Delsarte–Yudin bounds for 89 pure states on ℂP³ with the Yukawa repulsion exp(−2r)/r

N = 89 pure states of a system with 4 levels act as classical particles. Unit vectors x and y have the distance r = √(1 − |⟨x,y⟩|²). The energy E sums exp(−2r)/r over all 3916 pairs, and E₀ is its minimum.

Bounds are rounded outwards (lower ones down, upper ones up). Gaps come from the printed bounds.

Write exp(−2r)/r as f(t), with t = |⟨x,y⟩|². The zonal polynomials of ℂP³ are P₁ = (4t − 1)/3, P₂ = (15t² − 10t + 1)/6, P₃ = (56t³ − 63t² + 18t − 1)/10, P₄ = (210t⁴ − 336t³ + 168t² − 28t + 1)/15, … By the addition theorem, each structure factor S_k = 1 + (2/89) Σ_pairs P_k(t) is a sum of squares. For h = Σ c_k P_k,
E = 3960.5 c₀ − 44.5 h(1) + Σ_pairs (f − h) + 44.5 Σ_(k≥1) c_k S_k,
so E₀ ≥ 3960.5 c₀ − 44.5 h(1) if h ≤ f and c₁, c₂, … ≥ 0.

Where should h touch f? The uniform moments are ⟨t^j⟩ = 1/4, 1/10, 1/20, 1/35, … If S₁ to S_m vanished, a particle's 88 partners would have Σ t^j = 89⟨t^j⟩ − 1 = 85/4, 79/10, 69/20, 54/35, … up to j = m. Rule m, the Gauss or Radau quadrature for these sums, puts w partners at each root t of a polynomial. As f's derivatives are nonnegative, its Hermite interpolant there is an h ≤ f. Each has c_k ≥ 0, and proves E₀ ≥ 44.5 Σ w f. The last column is the rule's own 1 + Σ w P_(m+1)(t), which no real configuration can make negative. All entries are calculated from the unrounded t and w.
m | polynomial | t (w) | f(t) | lower bound | S_(m+1)
1 | 352t − 85 | 0.241 (88) | 0.2012 | 787.7 | −6.9
2 | t(425t − 158) | 0 (30.84), 0.372 (57.16) | 0.1353, 0.2585 | 843.2 | −2.9
3 | 1095t² − 610t + 49 | 0.097 (53), 0.460 (35) | 0.1574, 0.3128 | 858.41 | 0.36
At m = 4 the rule needs w = −22 at t = 0. Rule 3 has S₅ = 2.9, S₆ = −0.026, S₇ = 0.75, S₈ = 1.5, S₉ = 0.87.

For an explicit h of degree 3, round the nodes to 0.1, 0.1, 0.45, 0.45 (doubled where h is tangent). Calculated unrounded and shown to 5 decimals, f's divided differences are
order 0: 0.15807, 0.15807, 0.30595, 0.30595
order 1: 0.25444, 0.42251, 0.69069
order 2: 0.48019, 0.76622
order 3: 0.81723
h = 0.15807 + 0.25444(t − 0.1) + 0.48019(t − 0.1)² + 0.81723(t − 0.1)²(t − 0.45)
= 0.13375 + 0.24013t − 0.05101t² + 0.81723t³
= 0.22955 + 0.41727 P₁ + 0.34735 P₂ + 0.14593 P₃.
Here f − h = (t − 0.1)²(t − 0.45)² f⁽⁴⁾(ξ)/24 ≥ 0, h(1) = 1.1401 and E₀ ≥ 858.3.

Rule 3 violates S₆ ≥ 0. Linear programs go further, with h ≤ f proved in interval arithmetic.
degree | k > 3 held at S_k ≈ 0 | nearest shells t (w) with w ≥ 0.01, uncertified | lower bound | next S_k ≤ −0.002 (k ≤ 16) | seconds
6 | 6 | 0 (0.27), 0.098 (52.8), 0.46 (34.93) | 858.43 | – | 0.04

The best of 559 numerical descents has, numerically, 89 inequivalent sites, with t from 3×10⁻⁵ to 0.584. Its verified energy gives 858.43 ≤ E₀ ≤ 860.22. Random positions average 927.85, so the correlation energy (the amount that the upper bound saves) is 67.63. Relative to the correlation energy, the gap is 107% at degree 1, 25% at 2, 2.7% at 3 and 2.6% at 6.

Of the remaining gap of 1.79, Σ (f − h) supplies 66.0% (all shares are uncertified, and from unrounded values). Here the trial's pairs are assigned to the relaxed optimum's nearest shell in t:
r | partners, relaxed | partners, trial | share of gap
0.735 | 34.9 | 33.37 | 47.6%
0.950 | 52.8 | 47.03 | 17.1%
1.000 | 0.27 | 7.6 | 1.3%
The S_k supply 34.0%. Forbidding P_k at degree 6 adds the last column to the relative gap. A 0 means zero within the solvers' tolerance.
k | c_k | relaxed S_k | trial S_k | share of gap | loss
1 | 0.416 | 0 | 7.3×10⁻⁵ | 0.1% | 405%
2 | 0.346 | 0 | 0.0032 | 2.7% | 94%
3 | 0.139 | 0 | 0.017 | 5.8% | 20%
4 | 0 | 0.37 | 0.79 | 0% | 0
5 | 0 | 2.9 | 2.0 | 0% | 0
6 | 0.0168 | 0 | 0.60 | 25.4% | 0.028%

No slack term can exceed the gap, so a ground state has every r ≥ 0.22 (by interval bounds on the last f − h; the trial's least is 0.645) and S₁ ≤ 1.79/(44.5c₁) ≤ 0.097.